A renormalized lower bound for the cluster–Ising chain in a field

Each site n ∈ ℤ has a spin ½, with Pauli matrices Xₙ, Yₙ, Zₙ, and

H = Σₙ [−XₙZₙ₊₁Xₙ₊₂ − 0.5 XₙXₙ₊₁ − Zₙ].

Bound the ground-state energy per site, e, by consistent marginals that a matrix-product tensor compresses.

Bounds are rounded outwards (lower ones down, upper ones up). Gaps come from the printed numbers.

Take the matrix-product state with A(↑) = [[12, −1], [1, −7]] and A(↓) = [[6, 4], [−4, 5]]. On the entries 11, 12, 22 of a symmetric M, its transfer map M → ΣAMAᵀ is [[180, 24, 17], [−12, −71, 27], [17, −54, 74]], with leading eigenvalue 182.22. Contracting with the left and right fixed points [[0.854, 0.025], [0.025, 0.146]] and [[0.854, −0.025], [−0.025, 0.146]] (shown rounded) gives ⟨XₙZₙ₊₁Xₙ₊₂⟩ = 0.5987, ⟨XₙXₙ₊₁⟩ = 0.4526 and ⟨Zₙ⟩ = 0.5748, so e ≤ −1.3998. Bond dimension χ = 32 gives e ≤ −1.40283. The best product state found has −1.31481, which puts the correlation energy at about 0.08802. Gaps to −1.40283, in brackets below, are fractions of that.

Minimizing the energy over density matrices of a window whose left and right marginals agree gives e ≥ −1.50001 on 3 sites (110%), −1.50001 on 4 (110%), −1.433 on 5 (34%), −1.433 on 6 (34%), −1.415 on 7 (14%) and −1.415 on 8 (14%), the last in 13 s.

Beyond six sites, keep only ω = (1⊗W⊗1)ρ(1⊗W⊗1)ᵀ, of side 4χ², where W sends the inner spins to the product of their matrices: ↑↑ → [[143, −5], [5, 48]], ↑↓ → [[76, 43], [34, −31]], ↓↑ → [[76, −34], [−43, −31]], ↓↓ → [[20, 44], [−44, 9]], and so on. If R and L multiply in one more spin's matrix on the right and on the left, the next length's ω′ ⪰ 0 has tr_right ω′ = (1⊗R)ω(1⊗R)ᵀ and tr_left ω′ = (L⊗1)ω(L⊗1)ᵀ. The state is also averaged over the rotation by π about z, which the six-site ρ must respect. The true state meets all these conditions whatever the tensor, so each entry below is a lower bound on e. A column ends when it stalls, closes the gap or reaches a preset length.

sites | side of ρ | the tensor above | a χ = 3 tensor with energy −1.40260 | a χ = 4 tensor with energy −1.40277
8 | 256 | −1.415 (14%), 0.1 s | −1.415 (14%), 0.3 s | −1.415 (14%), 2 s
12 | 4096 | −1.4074 (5.2%), 0.3 s | −1.4053 (2.8%), 1 s | −1.4051 (2.6%), 15 s
16 | 65536 | −1.40651 (4.2%), 0.4 s | −1.40382 (1.1%), 3 s | −1.40344 (0.69%), 22 s
24 | 2²⁴ | −1.4064 (4.1%), 0.7 s | −1.40346 (0.72%), 5 s | −1.40300 (0.19%), 44 s
32 | 2³² | −1.4064 (4.1%), 0.9 s | −1.40344 (0.69%), 6 s | not run

Compression leaves a gap of 0.00017 at best in this table, 72 times smaller than the 0.01217 of eight full sites. A random χ = 2 tensor gives −1.421 (21%) on 12 sites. Altogether −1.40300 ≤ e ≤ −1.40283. The lower bound comes from the table's entry for 24 sites and χ = 4, and the upper from the state with χ = 32, by separate certificates that are not printed.

uncertified mean | optimum on 24 sites, χ = 4 | a trial state of large χ
XₙZₙ₊₁Xₙ₊₂ | 0.5931 | 0.5922
XₙXₙ₊₁ | 0.4359 | 0.4370
Zₙ | 0.5919 | 0.5922